Order of two Bloch levels at Γ in a simple cubic lattice with space group P4₁32

A particle in the infinite continuum has H = −∇² + V, with

V = −2 C₁ + 0.6 C₂
C₁ = cos x cos y cos z − sin x sin y sin z
C₂ = sin 2x sin y − sin 2x cos z + cyclic

Lengths are in units of a/2π and energies of (2πħ/a)²/2m, for a cube of side a. Reciprocal vectors G = (h, j, l) have integer entries, and |G|² = h² + j² + l².

At Bloch vector k = (0, 0, 0), sector A is even under (x, y, z) → (x + 3π/2, z + π/2, −y + π/2), and odd under (−x + π, −y, z + π). Sector B is odd under (−x + π, −y, z + π) and (z + 3π/2, y + π/2, −x + π/2). Bound their lowest levels, E_A and E_B, and Δ = E_B − E_A. “+ cyclic” adds the two images, under x → y → z → x, of all the terms before it in its sum.

Bounds are rounded outwards (lower ones down, upper ones up), and each term in a sum's upper bound is rounded up. Percentages, and bounds on Δ for this V, come from the printed numbers.

Term by term V ≥ −(2×2 + 0.6×6) = −7.6, and subdividing the cell proves V ≥ v = −2.42.

Sector A has symmetrized waves of kinetic energy 1, 2, 3, …, of which seven are needed.

function | kinetic energy t | mean square
f₁ = sin y + cos z | 1 | 1
f₂ = cos x cos y − sin x sin z | 2 | 1/2
f₃ = sin x cos 2y sin z + cos x cos y cos 2z | 6 | 1/4
f₄ = cos x sin 2y cos z − sin x sin y sin 2z | 6 | 1/4
f₅ = sin 2x cos 2y + sin 2x cos 2z | 8 | 1/2
f₆ = cos x cos 3y + sin x sin 3z | 10 | 1/2
f₇ = cos 3y sin z + cos y sin 3z | 10 | 1/2

C₁f₁ = (1/2) f₂ + (1/2) f₃ + (1/2) f₄
C₂f₁ = −(1/2) f₂ − f₄ − (1/2) f₅ + (1/2) f₆ − (1/2) f₇
Vf₁ = −1.3 f₂ − f₃ − 1.6 f₄ − 0.3 f₅ + 0.3 f₆ − 0.3 f₇

So f₁ has energy θ = 1, and squared couplings (after normalization) w₂ = 1.3²/2 = 0.845, w₃ = 1²/4 = 0.25, w₄ = 1.6²/4 = 0.64, w₅ = 0.3²/2 = 0.045, w₆ = 0.3²/2 = 0.045 and w₇ = 0.3²/2 = 0.045. W = V − v is nonnegative with mean 2.42 in f₁, so Cauchy–Schwarz gives W ≥ |Wf₁⟩⟨Wf₁|/⟨f₁, Wf₁⟩ (Aronszajn). This rank-one term lifts the lowest level of −∇² + v from −1.42 to at least E, for any E between that and the next level, −0.42, at which Σ w/(t + v − E) ≤ 2.42²/(E + 1.42) − 2.42. At E = −0.61 the left side is 0.845/0.19 + 0.89/4.19 + 0.045/6.19 + 0.09/8.19 ≤ 4.448 + 0.213 + 0.008 + 0.011 = 4.680 and the right is at least 4.81, so E_A ≥ −0.61. V averages 0 in f₂, so f₁ + u f₂ has energy (1 − 1.3 u + u²)/(1 + 0.5 u²), and u = 0.84 gives E_A ≤ 0.46.

Sector B starts at t = 1, 2, 2, …, of which eleven are needed.

function | t | mean square
g₁ = cos x − sin z | 1 | 1
g₂ = sin x sin y + cos y cos z | 2 | 1/2
g₃ = sin x cos z | 2 | 1/4
g₄ = sin 2y | 4 | 1/2
g₅ = cos 2x cos y cos z − sin x sin y cos 2z | 6 | 1/4
g₆ = sin 2x sin y sin z + cos x cos y sin 2z | 6 | 1/4
g₇ = cos x sin 2y sin z | 6 | 1/8
g₈ = cos 2x sin 2y − sin 2y cos 2z | 8 | 1/2
g₉ = sin 2x sin 2z | 8 | 1/4
g₁₀ = sin 3x sin y − cos y cos 3z | 10 | 1/2
g₁₁ = sin 3x cos z − sin x cos 3z | 10 | 1/2

C₁g₁ = (1/2) g₂ + (1/2) g₅ − (1/2) g₆
C₂g₁ = (1/2) g₂ − g₃ − g₄ − g₆ + 2 g₇ − (1/2) g₈ + g₉ + (1/2) g₁₀ − (1/2) g₁₁
Vg₁ = −0.7 g₂ − 0.6 g₃ − 0.6 g₄ − g₅ + 0.4 g₆ + 1.2 g₇ − 0.3 g₈ + 0.6 g₉ + 0.3 g₁₀ − 0.3 g₁₁

Here θ = 1, and w₂ = 0.7²/2 = 0.245, w₃ = 0.6²/4 = 0.09, w₄ = 0.6²/2 = 0.18, w₅ = 1²/4 = 0.25, w₆ = 0.4²/4 = 0.04, w₇ = 1.2²/8 = 0.18, w₈ = 0.3²/2 = 0.045, w₉ = 0.6²/4 = 0.09, w₁₀ = 0.3²/2 = 0.045 and w₁₁ = 0.3²/2 = 0.045. Now W has mean 2.42, and E = −0.51 lies between −1.42 and −0.42. The sum is 0.335/0.09 + 0.18/2.09 + 0.47/4.09 + 0.135/6.09 + 0.09/8.09 ≤ 3.723 + 0.087 + 0.115 + 0.023 + 0.012 = 3.960, against 2.42²/0.91 − 2.42 ≥ 4.015, so E_B ≥ −0.51. V averages 0 in g₂, so g₁ + u g₂ has energy (1 − 0.7 u + u²)/(1 + 0.5 u²), and u = 0.58 gives E_B ≤ 0.80.

So far −0.97 ≤ Δ ≤ 1.41, which leaves the order open. Now let P project on a sector's n functions of least kinetic energy, listed above or not. Ritz's upper bound ignores the rest. Schur's lower bound keeps the couplings to them, but lowers V to −2.42 among them. Aronszajn's lowers W = V + 2.42 ≥ 0 to WP(PWP)⁻¹PW, and also bounds the second level, which Temple's inequality needs.

sector | n | Ritz (upper) | Schur | Aronszajn | Temple | (upper − best lower)/splitting | time
A | 1 | 1.00 | −0.92 | −0.61 | no bound | 671% | 4 ms
A | 3 | 0.46 | 0.17 | 0.21 | −0.24 | 104% | 4 ms
A | 9 | 0.318 | 0.266 | 0.271 | 0.146 | 20% | 4 ms
A | 20 | 0.2838 | 0.2795 | 0.2797 | 0.2599 | 1.7% | 6 ms
A | 44 | 0.28042 | 0.28023 | 0.28024 | 0.27870 | 0.075% | 10 ms
A | 98 | 0.28025660 | 0.28025573 | 0.28025574 | 0.28024247 | 0.00036% | 25 ms
B | 1 | 1.00 | −0.66 | −0.51 | no bound | 630% | 4 ms
B | 3 | 0.74 | 0.29 | 0.38 | no bound | 150% | 4 ms
B | 8 | 0.64 | 0.45 | 0.47 | −0.11 | 71% | 4 ms
B | 20 | 0.5254 | 0.5187 | 0.5191 | 0.4682 | 2.6% | 6 ms
B | 44 | 0.52027 | 0.52001 | 0.52002 | 0.51622 | 0.10% | 10 ms
B | 102 | 0.52004426 | 0.52004330 | 0.52004331 | 0.52001607 | 0.00040% | 28 ms

Hence 0.23978671 ≤ Δ ≤ 0.23978852, and A is lower. Among all the levels at this k (uncertified), E_A is shared by bands 2 to 4 and E_B is shared by bands 5 to 7.

First-order perturbation theory gives Δ = 0, missing the splitting. Second order gives 1 − 0.845/1 − 0.89/5 − 0.045/7 − 0.09/9 ≈ −0.039 for A, which is provably too low, by about 133% of |Δ|. For B it gives 1 − 0.335/1 − 0.18/3 − 0.47/5 − 0.135/7 − 0.09/9 ≈ 0.482, which is provably too low, by about 16% of |Δ|.

By Hellmann–Feynman, ⟨C⟩ is a level's slope in that term's amplitude. Every term has mean 0 in f₁ and g₁. The means in the converged states are uncertified, and the last column is proved.

term | mean in state A | in state B | Δ without the term
C₁ | 0.42 | 0.35 | [−0.201, −0.200]
C₂ | −0.47 | −0.31 | [−0.000001, 0.000001]

Removing C₁ reverses the order.